Is the CCSD density matrix that of any state? 1,3,4-oxadiazole (C₂H₂N₂O) with C1–H1 at 1.8 Å, (8e, 8o)

The model geometry is planar C2v, with these bond lengths in Å: C1–N1, C2–N2 1.29; each C–O 1.34; N1–N2 1.35; C1–H1, C2–H2 1.07. Angles: C2–O–C1 102°, H1–C1–O 120°. From there C1–H1 is set to 1.8 Å, the pieces moving rigidly. H is the Coulomb Hamiltonian of 8 electrons in the 8 natural orbitals of a ¹A′ CASSCF/6-31G solution, with 14 inner orbitals (13 a′, 1 a″) kept full. This finite model is defined by its integrals in double precision, and its lower bounds say nothing about the continuum.

Orbitals (Cs labels; main atomic weights):
1 (a′): σ(C2–O); O 2p 62%, C2 2p 25%
2 (a″): π(N1–N2, C2–N2); N2 2p 43%, N1 2p 33%
3 (a″): π(C–N); C1 2p 34%, C2 2p 29%, N1 2p 24%
4 (a′): σ(C1–H1); H1 1s 44%, C1 2p 36%
5 (a′): σ*(C1–H1); H1 1s 55%, C1 2p 25%
6 (a″): π*(C1–N1, C1–O); C1 2p 46%, N1 2p 26%
7 (a″): π*(N1–N2, C2–N2); N2 2p 41%, C2 2p 35%
8 (a′): σ*(C2–O); C2 2p 37%, O 2p 26%, C2 2s 19%

The determinant Φ with occupations |22220000⟩ lies at −260.2978 hartree. E is H's lowest singlet eigenvalue, in millihartree (mEh) from there, and −E will be called the correlation energy. Which positivity conditions do the CCSD moments break, and does that take the CCSD energy below E?

Energy bounds are rounded outwards (lower ones down, upper ones up), and the Hartree–Fock, MP2, CCSD and CCSD(T) energies towards E. The bounds' gaps, and the percentages that follow, come from the printed numbers.

⟨H⟩ is linear in the one- and two-electron density matrices (the moments), so its minimum under conditions that every state obeys is a lower bound, here certified in interval arithmetic. The minimizing moments are called the optimum. With annihilators a, occupations n = a†a and their total N, ⟨B†B⟩ ≥ 0 for any linear combination B of monomials aa (D), a†a† (Q) or a†a (G). For aaa (T1) or a†aa (T2), the three-electron terms cancel in ⟨B†B + BB†⟩ ≥ 0. The moments are spin-invariant, and obey the sum rules ⟨X(N − 8)⟩ = ⟨XS_z⟩ = 0 for X = 1 or a†a.

Full CI (900 ¹A′ functions) gives a state Ψ with the leading weights |22220000⟩ 0.842, |22202000⟩ 0.061, |21120110⟩ 0.022, |22020200⟩ 0.018, |20220020⟩ 0.011, |22020020⟩ 0.0078. Ψ proves E ≤ −139.872 and is numerically exact, so a lower bound's gap to that is its own slack. MP2, CCSD (iterated from the CISD amplitudes) and CCSD(T) are floating-point values for the same H, on the restricted Hartree–Fock solution that Φ relaxes to. Its HOMO–LUMO gap is 0.51 hartree. In mEh from Φ, it lies at −1.093, MP2 at −83.810, CCSD at −139.135 and CCSD(T) at −139.735.

The CCSD moments are symmetrized matrix elements between its left (Λ) and right states. They obey the sum rules and give its energy, but since the two states differ, squares need not be positive. Like the optima, they are uncertified. In this selection, n with no arrow counts both spins, and S is an orbital's spin.
rounded mean of | Ψ | CCSD | DQG+T1+T2 | DQG
n₁ | 1.981 | 1.982 | 1.981 | 1.978
n₂ | 1.932 | 1.933 | 1.932 | 1.921
n₃ | 1.895 | 1.896 | 1.894 | 1.886
n₄ | 1.857 | 1.857 | 1.856 | 1.851
n₅ | 0.143 | 0.143 | 0.144 | 0.153
n₆ | 0.092 | 0.091 | 0.093 | 0.106
n₇ | 0.080 | 0.079 | 0.081 | 0.085
n₈ | 0.019 | 0.018 | 0.019 | 0.022
a†₅↑a†₅↓a₄↓a₄↑ | −0.248 | −0.249 | −0.248 | −0.255
a†₆↑a†₆↓a₃↓a₃↑ | −0.140 | −0.142 | −0.140 | −0.138
a†₇↑a†₇↓a₂↓a₂↑ | −0.109 | −0.110 | −0.109 | −0.138
S₂·S₃ | −0.022 | −0.022 | −0.022 | −0.015
S₆·S₇ | −0.014 | −0.014 | −0.014 | −0.006

An eigenvalue is the least value of a condition's mean square over B with coefficients of norm 1. For the CCSD moments:
condition | eigenvalue | its operator B
D | −0.00049 | 0.75 a₆↓a₆↑ − 0.57 a₅↓a₅↑ + 0.19 a₇↓a₆↑ − 0.19 a₇↑a₆↓ − 0.14 a₄↓a₄↑ + …
Q | −0.00044 | 0.58 a†₄↑a†₄↓ + 0.48 a†₂↑a†₃↓ − 0.48 a†₂↓a†₃↑ − 0.34 a†₃↑a†₃↓ + 0.15 a†₅↑a†₅↓ + …
G | −0.00084 | 0.49 a†₃↑a₆↑ + 0.49 a†₃↓a₆↓ − 0.45 a†₄↑a₅↑ − 0.45 a†₄↓a₅↓ − 0.15 a†₂↑a₆↑ + …
T1 | above −10⁻⁵ | –
T2 | −0.0013 | 0.53 n₅↑a₄↑ + 0.52 n₅↓a₄↑ − 0.37 n₄↓a₄↑ − 0.37 a†₄↓a₅↓a₅↑ + 0.15 a†₆↓a₅↓a₃↑ + …

CCSD violates D, for example on orbitals 4 [σ(C1–H1)] and 5 [σ*(C1–H1)]. Take B₁ = a₄↓a₄↑ and B₂ = a₅↓a₅↑.
rounded mean of | Ψ | CCSD
B₁†B₁ = n₄↑n₄↓ | 0.92373 | 0.92350
B₂†B₂ = n₅↑n₅↓ | 0.06692 | 0.06674
B₁†B₂ = a†₄↑a†₄↓a₅↓a₅↑ | −0.24836 | −0.24855
In the last column the cross term's size exceeds the Cauchy–Schwarz limit √(0.92350×0.06674) = 0.24826. For B = 3B₁ + 11B₂, ⟨B†B⟩ = 9×0.92350 + 121×0.06674 − 66×0.24855 = −0.01726, against 0.01913 in Ψ.

CCSD violates Q, for example on orbitals 2 [π(N1–N2, C2–N2)], 6 [π*(C1–N1, C1–O)] and 7 [π*(N1–N2, C2–N2)]. Take B₁ = a†₇↑a†₇↓, B₂ = a†₆↑a†₆↓ and B₃ = a†₂↑a†₂↓.
rounded mean of | Ψ | CCSD
B₁†B₁ = (1−n₇↑)(1−n₇↓) = 1 − n₇↑ − n₇↓ + n₇↑n₇↓ | 0.94728 | 0.94750
B₂†B₂ = (1−n₆↑)(1−n₆↓) = 1 − n₆↑ − n₆↓ + n₆↑n₆↓ | 0.93736 | 0.93721
B₃†B₃ = (1−n₂↑)(1−n₂↓) = 1 − n₂↑ − n₂↓ + n₂↑n₂↓ | 0.01610 | 0.01524
B₁†B₂ = a₇↓a₇↑a†₆↑a†₆↓ = a†₆↑a†₆↓a₇↓a₇↑ | 0.01356 | 0.01383
B₁†B₃ = a₇↓a₇↑a†₂↑a†₂↓ = a†₂↑a†₂↓a₇↓a₇↑ | −0.10887 | −0.11025
B₂†B₃ = a₆↓a₆↑a†₂↑a†₂↓ = a†₂↑a†₂↓a₆↓a₆↑ | −0.05426 | −0.05158
For B = 2B₁ + B₂ + 17B₃, the last column gives ⟨B†B⟩ = 4×0.94750 + 0.93721 + 289×0.01524 + 4×0.01383 − 68×0.11025 − 34×0.05158 = −0.06383, against 0.18562 in Ψ.

CCSD violates G, for example on orbitals 2 [π(N1–N2, C2–N2)], 4 [σ(C1–H1)], 5 [σ*(C1–H1)], 6 [π*(C1–N1, C1–O)] and 7 [π*(N1–N2, C2–N2)]. Take B₁ = a†₇↑a₄↓, B₂ = a†₆↑a₄↓ and B₃ = a†₂↑a₅↓.
rounded mean of | Ψ | CCSD
B₁†B₁ = n₄↓(1−n₇↑) = n₄↓ − n₄↓n₇↑ | 0.891130 | 0.888828
B₂†B₂ = n₄↓(1−n₆↑) = n₄↓ − n₄↓n₆↑ | 0.887604 | 0.884674
B₃†B₃ = (1−n₂↑)n₅↓ = n₅↓ − n₂↑n₅↓ | 0.002626 | 0.000217
B₁†B₂ = −n₄↓a†₆↑a₇↑ | 0.000401 | 0.000716
B₁†B₃ = a†₄↓a₇↑a†₂↑a₅↓ = a†₂↑a†₄↓a₇↑a₅↓ | −0.004370 | −0.006062
B₂†B₃ = a†₄↓a₆↑a†₂↑a₅↓ = a†₂↑a†₄↓a₆↑a₅↓ | −0.013859 | −0.013138
For B = B₁ + 2B₂ + 117B₃, the last column gives ⟨B†B⟩ = 0.888828 + 4×0.884674 + 13689×0.000217 + 4×0.000716 − 234×0.006062 − 468×0.013138 = −0.166191, against 32.881872 in Ψ.

The lower bounds L are:
conditions | L | gap over −E | seconds
DQ | −1055.677 | 655% | 0.4
DQG | −153.759 | 9.9% | 0.6
DQG+T1 | −143.433 | 2.5% | 1.3
DQG+T1+T2 | −140.317 | 0.32% | 8.9
Each comes with an identity ⟨H⟩ − L = a sum of squares, which holds for any moments that obey the sum rules. Split by condition, the certificates found give, in mEh:
certificate | moments | D | Q | G | T1 | T2 | rounding | ⟨H⟩ − L
DQ | Ψ | 455.221 | 460.583 | – | – | – | 0.001 | 915.805
DQ | CCSD | 455.829 | 460.713 | – | – | – | 0.000 | 916.542
DQG | Ψ | 1.919 | 2.143 | 9.824 | – | – | 0.001 | 13.887
DQG | CCSD | 1.803 | 2.174 | 10.646 | – | – | 0.001 | 14.624
DQG+T1 | Ψ | 0.143 | 0.144 | 1.516 | 1.758 | – | 0.000 | 3.561
DQG+T1 | CCSD | 0.053 | 0.012 | 2.309 | 1.924 | – | 0.000 | 4.298
DQG+T1+T2 | Ψ | 0.013 | 0.023 | 0.167 | 0.001 | 0.241 | 0.000 | 0.445
DQG+T1+T2 | CCSD | 0.005 | −0.009 | 0.447 | 0.001 | 0.738 | 0.000 | 1.182

CCSD is at least 0.737 mEh above E (about 0.53% of −E), although no state has its moments. CCSD(T) is at least 0.137 mEh above E (about 0.098% of −E). MP2 is at least 56.062 mEh above E (about 40% of −E).